The order of the low levels of two electrons on five charges 3/4 (regular pentagon, R = 2.5 bohr)

Two electrons move in the continuum around fixed point charges: X(1), X(2), X(3), X(4) and X(5) go round a regular pentagon of side R, where R = 2.5. In atomic units Ĥ = h₁ + h₂ + 1/r₁₂, with h = −∇²/2 − (3/4)/r_X(1) − (3/4)/r_X(2) − (3/4)/r_X(3) − (3/4)/r_X(4) − (3/4)/r_X(5). Energies omit the Coulomb energy among the centres, 5·(9/16)/2.5 + 5·(9/16)/4.045 ≈ 1.820. The point group is D5h, with X(1) at (2.13, 0, 0) and the others placed by symmetry. Levels are numbered 1¹A₁′, 2¹A₁′, … in each sector. How much of their order can be proved?

Bounds are rounded outwards (lower ones down, upper ones up). Gaps come from the printed numbers.

The states of h below −0.332 are counted by the eigenvalues above 1 of its Birman–Schwinger kernel. Expanding that in 1425 Sturmians, with a bound on the rest, shows that eigenvalue number 29 is at most 0.97, so there are only 28: 5×a₁′ + 4×e₁′ + 3×a₂″ + 3×e₂′ + 2×e₁″ + e₂″. Gaussian orbitals |i⟩ approximate those, and e₂′ + 2×a₁′ + e₁″ + e₁′ more allow for correlation. Bounds on their residuals prove h ≥ Σ eᵢ|i⟩⟨i| − 0.332(1 − P), where P projects on all 36. These are the main ones used below, with their radius about the centre of charge and their e:

orbital | √⟨r²⟩ | e
1a₁′ | 2.13 | −1.4425
1e₁′ | 2.56 | −1.1836
1a₂″ | 2.98 | −0.8684
1e₂′ | 3.07 | −0.8542
2a₁′ | 3.7 | −0.7406
1e₁″ | 3.9 | −0.6345
3a₁′ | 4.0 | −0.6257
2e₁′ | 5.1 | −0.5741

Without repulsion a configuration has its bare energy, the sum of its e. A state with an electron outside P is only known to lie above −1.4425 − 0.332 = −1.7745, a ceiling on every bound from these orbitals. Bazley's projection restores part of the repulsion: by Cauchy–Schwarz, 1/r₁₂ is at least the operator that is (Q r₁₂ Q)⁻¹ on a set Q of configurations and 0 elsewhere, so that replacement lowers every level. Here Q holds all 1296 products, and the true Ĥ in the same space gives upper bounds (28 s). Each gap is relative to the level's distance below the one-electron ion at −1.442.

level | leading configuration (uncertified) | its bare energy | lower | upper | gap
1¹A₁′ | (1a₁′)² 91% | −1.4425 − 1.4425 = −2.8850 | −2.497 | −2.489 | 0.76%
1³E₁′ | 1a₁′ 1e₁′ 98% | −1.4425 − 1.1836 = −2.6261 | −2.337 | −2.333 | 0.45%
1¹E₁′ | 1a₁′ 1e₁′ 89% | −1.4425 − 1.1836 = −2.6261 | −2.196 | −2.179 | 2.3%
1¹E₂′ | (1e₁′)² 64% | −1.1836 − 1.1836 = −2.3672 | −2.095 | −2.092 | 0.46%
1³A₂′ | (1e₁′)² 97% | −1.1836 − 1.1836 = −2.3672 | −2.059 | −2.054 | 0.82%
1³A₂″ | 1a₁′ 1a₂″ 95% | −1.4425 − 0.8684 = −2.3109 | −2.024 | −2.017 | 1.2%
1³E₂′ | 1a₁′ 1e₂′ 95% | −1.4425 − 0.8542 = −2.2967 | −2.002 | −1.991 | 2.0%
1¹A₂″ | 1a₁′ 1a₂″ 88% | −1.4425 − 0.8684 = −2.3109 | −1.981 | −1.967 | 2.7%
2¹A₁′ | (1e₁′)² 79% | −1.1836 − 1.1836 = −2.3672 | −1.979 | −1.957 | 4.3%
1³A₁′ | 1a₁′ 2a₁′ 89% | −1.4425 − 0.7406 = −2.1831 | −1.926 | −1.922 | 0.83%
2¹E₂′ | 1a₁′ 1e₂′ 51% | −1.4425 − 0.8542 = −2.2967 | −1.899 | −1.872 | 6.3%
3¹A₁′ | 1a₁′ 2a₁′ 70% | −1.4425 − 0.7406 = −2.1831 | −1.887 | −1.879 | 1.8%
1¹E₁″ | 1a₁′ 1e₁″ 71% | −1.4425 − 0.6345 = −2.0770 | −1.847 | −1.842 | 1.3%
1³E₁″ | 1a₁′ 1e₁″ 84% | −1.4425 − 0.6345 = −2.0770 | −1.835 | −1.828 | 1.8%
2³A₁′ | 1a₁′ 3a₁′ 88% | −1.4425 − 0.6257 = −2.0682 | −1.824 | −1.817 | 1.9%
2³E₁′ | 1a₁′ 2e₁′ 90% | −1.4425 − 0.5741 = −2.0166 | −1.813 | −1.808 | 1.4%
4¹A₁′ | 1a₁′ 3a₁′ 72% | −1.4425 − 0.6257 = −2.0682 | −1.813 | −1.803 | 2.8%
2¹E₁′ | 1a₁′ 2e₁′ 79% | −1.4425 − 0.5741 = −2.0166 | −1.809 | −1.804 | 1.4%
2³E₂′ | 1e₁′ 1e₂′ 86% | −1.1836 − 0.8542 = −2.0378 | −1.809 | −1.804 | 1.4%

The same calculation puts every other level at −1.775 or above, so exactly 5·1 + 5·2 + 4·3 + 5·6 = 57 states lie lower, counting each level's spin and spatial degeneracy. The proved order is 1¹A₁′ < 1³E₁′ < 1¹E₁′ < 1¹E₂′ < 1³A₂′ < 1³A₂″ < 1³E₂′ < {1¹A₂″, 2¹A₁′} < 1³A₁′ < {2¹E₂′, 3¹A₁′} < 1¹E₁″ < 1³E₁″ < 2³A₁′ < {2³E₁′, 4¹A₁′, 2¹E₁′, 2³E₂′}, with overlapping enclosures in braces. Repulsion puts 1³A₁′ below 2¹E₂′, although 1a₁′ 2a₁′ starts 0.1136 above 1a₁′ 1e₂′.

Separate Temple–Lehmann bounds with correlated Gaussians narrow 1¹A₁′ to [−2.49090130, −2.49089872], 1³E₁′ to [−2.33412966, −2.33412087] and 1¹E₁′ to [−2.1835735, −2.1835362].

Where one configuration makes up at least half of both a triplet and a singlet of the same symmetry, the best of these enclosures test Hund's rule. The means are those of the pure configuration in each spin:

configuration | levels | ⟨r₁₂⟩ | ⟨1/r₁₂⟩ | singlet − triplet | lower level
1a₁′ 1e₁′ | 1³E₁′, 1¹E₁′ | 3.67, 2.49 | 0.307, 0.524 | [0.15054737, 0.15059346] | triplet
1a₁′ 1a₂″ | 1³A₂″, 1¹A₂″ | 3.66, 3.17 | 0.314, 0.400 | [0.036, 0.057] | triplet
1a₁′ 1e₂′ | 1³E₂′, 2¹E₂′ | 3.53, 3.39 | 0.325, 0.408 | [0.092, 0.130] | triplet
1a₁′ 2a₁′ | 1³A₁′, 3¹A₁′ | 4.03, 3.85 | 0.291, 0.376 | [0.035, 0.047] | triplet
1a₁′ 1e₁″ | 1³E₁″, 1¹E₁″ | 4.17, 4.12 | 0.278, 0.303 | [−0.019, −0.007] | singlet
1a₁′ 3a₁′ | 2³A₁′, 4¹A₁′ | 4.31, 4.27 | 0.267, 0.288 | [0.004, 0.021] | triplet
1a₁′ 2e₁′ | 2³E₁′, 2¹E₁′ | 5.17, 5.13 | 0.229, 0.255 | [−0.001, 0.009] | undecided